Delsarte–Yudin bounds for 7 particles on a circle with the attractive–repulsive power law r² − 3r

N = 7 classical particles lie on the unit circle in ℝ², and r is the chord between two. The energy E sums r² − 3r over all 21 pairs, and E₀ is its minimum. Particles may coincide.

Bounds, including those on the energy's second difference in N, are rounded outwards (lower ones down, upper ones up). Gaps and the slack on the trial come from the printed bounds.

Write r² − 3r as f(t), with t = x·y = 1 − r²/2. For a pair at the angle θ put P_k(t) = cos kθ. By the addition theorem, each structure factor S_k = 1 + (2/7) Σ_pairs P_k(t) is a sum of squares. For h = Σ c_k P_k,
E = 24.5 c₀ − 3.5 h(1) + Σ_pairs (f − h) + 3.5 Σ_(k≥1) c_k S_k,
so E₀ ≥ 24.5 c₀ − 3.5 h(1) if h ≤ f and c₁, c₂, … ≥ 0. Numerically f = −1.82 + 0.546 P₁ + 0.509 P₂ + 0.218 P₃ + 0.121 P₄ + 0.0772 P₅ + 0.0534 P₆ + 0.0392 P₇ + 0.0300 P₈ + … No coefficient with 1 ≤ k ≤ 20 is below −10⁻⁵.

Linear programs find h, and interval arithmetic proves h ≤ f. The dual optimum (uncertified) gives a particle w partners at each contact point t, and its first negative S_k shows the least degree worth trying next.
degree | t (w) with w ≥ 0.01 | f(t) | lower bound | next S_k ≤ −0.002 (k ≤ 30) | seconds
1 | −0.125 (6) | −2.25 | −47.26 | S₂ = −4.8 | 0.03
2 | −1 (2.2), 0.3 (3.8) | −2, −2.15 | −44.02 | S₃ = −4.2 | 0.04
3 | −0.75 (3.2), 0.5 (2.8) | −2.112, −2 | −43.260 | S₄ = −3.5 | 0.04
4 | −1 (1.3), −0.424 (2.5), 0.59 (2.2) | −2, −2.215, −1.897 | −43.0534 | S₅ = −2.3 | 0.05
5 | −0.901 (2), −0.223 (2), 0.623 (2) | −2.048, −2.246, −1.851 | −43.0070117 | – | 0.05

The best of 300 descents has, numerically, the same distances around every particle. Its pairs lie at t = −0.901 (×7), −0.223 (×7), 0.623 (×7), where f = −2.048, −2.246, −1.850 (at the unrounded t). Its S_k start 0, 0, 0, 0, 0, 0, 7.0, 0. Its verified energy gives −43.0070117 ≤ E₀ ≤ −43.0070116. Random positions average −38.214, so the correlation energy (the amount that the upper bound saves) is 4.793. Relative to the correlation energy, the gap is 89% at degree 1, 21% at 2, 5.3% at 3, 0.97% at 4 and under 0.0001% at 5.

A short certificate is exactly
h = −1.88816 + 0.4151 P₁ + 0.3895 P₂ + 0.1137 P₃ + 0.0337 P₄ + 0.0071 P₅,
with h ≤ f proved on 14 subintervals. It has h(1) = −0.92906 against f(1) = 0, so E₀ ≥ −43.00821. Its slack on the trial is 0.00120. From unrounded values, the S_k supply under 0.1% of that. The table shares out the rest, assigning the trial's pairs to the nearest local minimum of f − h.
t | P₁, P₂, P₃, P₄, P₅ | f | h | pairs | share of slack
−0.898 | −0.898, 0.613, −0.203, −0.249, 0.65 | −2.04900 | −2.04904 | 7 | 26.9%
−0.218 | −0.218, −0.905, 0.613, 0.638, −0.891 | −2.24631 | −2.24631 | 7 | 1.9%
0.623 | 0.623, −0.224, −0.902, −0.9, −0.219 | −1.85100 | −1.85112 | 7 | 71.2%

The same h gives E₀ ≥ −0.94408N² + 0.46453N for every N.
N | lower | upper
5 | −21.280 | −21.165
6 | −31.1997 | −31.1769
7 | −43.00821 | −43.0070116
8 | −56.7049 | −56.6561
9 | −72.290 | −72.124
With the best bounds for 7, this puts E₀(8) − 2E₀(7) + E₀(6) between −1.891 and −1.818.